Moment bounds for a linear bridge between formally t₂g¹ and t₂g⁴ ions

The cluster has eight orbitals and nine electrons, with model parameters in eV:
- ion A: orbitals xz, yz and xy at ε = 2.5, with xz raised by 0.3; U = 3, J = 0.5
- ligand L: orbitals x and y at ε = 0; no interaction
- ion B: orbitals xz, yz and xy at ε = −4.5, with xz raised by 0.3; U = 3, J = 0.5
Each atom has Σ εᵢnᵢ + U Σ nᵢ↑nᵢ↓, plus Kanamori's (U − 5J/2)nᵢnⱼ − 2J Sᵢ·Sⱼ + J(c†ᵢ↑c†ᵢ↓cⱼ↓cⱼ↑ + h.c.) for each pair of its orbitals. The hopping −t Σσ (c†ᵢσ cⱼσ + h.c.) has t = 0.9 for A(xz)–L(x), A(yz)–L(y), B(xz)–L(x) and B(yz)–L(y).

E(S) is this finite model's lowest energy with total spin S, measured from −3.7 eV, the rounded minimum without hopping. Do high-degree operators on single atoms or bilinears between atoms give the better lower bound?

Bounds are rounded outwards (lower ones down, upper ones up). Gaps and percentages come from the printed numbers, and those marked ≤ are rounded up.

Writing n(s) for n electrons with spin s, the interacting atoms have these lowest energies at and near their fillings:
- A: 0(0) at 0; 1(1/2) at 2.5; 2(0) at 7.5; 2(1) at 6.5
- B: 3(1/2) at −7.283; 3(3/2) at −8.7; 4(0) at −5.346; 4(1) at −6.2; 5(1/2) at −2.2

Without hopping, a lowest state has 1(1/2) on A, 4(0) on L and 4(1) on B, at 2.5 − 6.2. With it, numerical eigenvectors give E(1/2) ≤ −1.0549, E(3/2) ≤ −1.0665, E(5/2) ≤ 0.6164 and E(7/2) ≤ 6.9352. For certified lower bounds we minimize ⟨H⟩ over symmetric moments that make ⟨X†Y⟩ positive semidefinite for X and Y in one list for the whole cluster, in a state annihilated by Σnᵢ − 9 and by the total Sᶻ − S and S⁺. The list always has 1, c, c† and the bilinears within each atom.

One route adds the bilinears between atoms, which gives the D, Q and G conditions. The other makes each interacting atom's density matrix positive, and adds the spin-½ parts of its cubic operators c†cc and quintic ones c†c†ccc, with adjoints, in which just one orbital, a hopping one, appears an odd number of times. For example, with A's orbitals numbered in order, the commutator of c₁↑ with that atom's energy is 2.8c₁↑ + 3n₁↓c₁↑ + 1.5n₂↑c₁↑ + 2n₂↓c₁↑ − 0.5S⁻₂c₁↓ + 0.5c†₁↓c₂↓c₂↑ + 1.5n₃↑c₁↑ + 2n₃↓c₁↑ − 0.5S⁻₃c₁↓ + 0.5c†₁↓c₃↓c₃↑. Sets that were too large or didn't converge for S = 3/2 are left out.

constraints | moments for each S | seconds | E(1/2) ≥ | E(3/2) ≥ | gap/|E(3/2)|
atomic density matrices | 378, 378 | 0.7 | −1.347 | −1.233 | 16%
those + cubic | 686, 686 | 1.3 | −1.1231 | −1.0710 | 0.42%
those + cubic + quintic | 3498, 3498 | 49 | −1.1118 | −1.0687 | 0.21%
DQG | 678, 678 | 1.6 | −1.0584 | −1.0677 | 0.11%
DQG + atomic density matrices | 798, 798 | 2.8 | −1.0584 | −1.0677 | 0.11%

For the quartet, which hopping takes down to −1.07 eV, the atomic route leaves 1.8 times the gap that DQG does. The trial states put the doublet 11.6 meV above the quartet, and the table proves at least 8.1 meV. These are some uncertified optimal moments for S = 3/2, each rounded on its own, where a hop is Σσ (c†c + h.c.).

mean of | first row | with cubic | DQG | last row | trial state, symmetrized
electrons in A(xz) | 0.136 | 0.073 | 0.070 | 0.070 | 0.070
electrons in A(yz) | 0.183 | 0.082 | 0.079 | 0.079 | 0.079
electrons in A(xy) | 0.966 | 0.999 | 1.000 | 1.000 | 1.000
electrons in L(x) | 1.864 | 1.896 | 1.898 | 1.898 | 1.898
electrons in L(y) | 1.852 | 1.883 | 1.885 | 1.885 | 1.885
electrons in B(xz) | 1.000 | 1.034 | 1.033 | 1.033 | 1.032
electrons in B(yz) | 1.000 | 1.046 | 1.037 | 1.037 | 1.036
electrons in B(xy) | 2.000 | 1.986 | 1.999 | 1.999 | 2.000
spin squared on A | 1.106 | 0.893 | 0.888 | 0.888 | 0.886
spin squared on B | 2.000 | 1.904 | 1.900 | 1.901 | 1.901
hop A(xz)–L(x) | 0.793 | 0.714 | 0.708 | 0.708 | 0.707
hop A(yz)–L(y) | 0.807 | 0.755 | 0.748 | 0.748 | 0.748
hop L(x)–B(xz) | 0.523 | 0.386 | 0.384 | 0.384 | 0.383
hop L(y)–B(yz) | 0.556 | 0.408 | 0.407 | 0.407 | 0.406
spin product of A and B | 0.358 | 0.481 | 0.500 | 0.500 | 0.500

Scaling every hopping changes the comparison as follows.

S | factor | E(S) ≤ | with cubic | gap | DQG | gap
1/2 | 0.25 | −0.070534 | −0.0719 | 1.9% | −0.070589 | 0.078%
1/2 | 0.5 | −0.27786 | −0.2864 | 3.1% | −0.27832 | 0.17%
1/2 | 2 | −3.6771 | −4.121 | 12% | −3.6962 | 0.52%
1/2 | 4 | −11.8044 | −12.434 | 5.3% | −11.8263 | 0.19%
3/2 | 0.25 | −0.070595 | −0.070609 | ≤0.02% | −0.070607 | ≤0.02%
3/2 | 0.5 | −0.27877 | −0.27901 | 0.086% | −0.27891 | 0.050%
3/2 | 2 | −3.7720 | −3.8176 | 1.2% | −3.7764 | 0.12%
3/2 | 4 | −11.6076 | −11.6959 | 0.76% | −11.6136 | 0.052%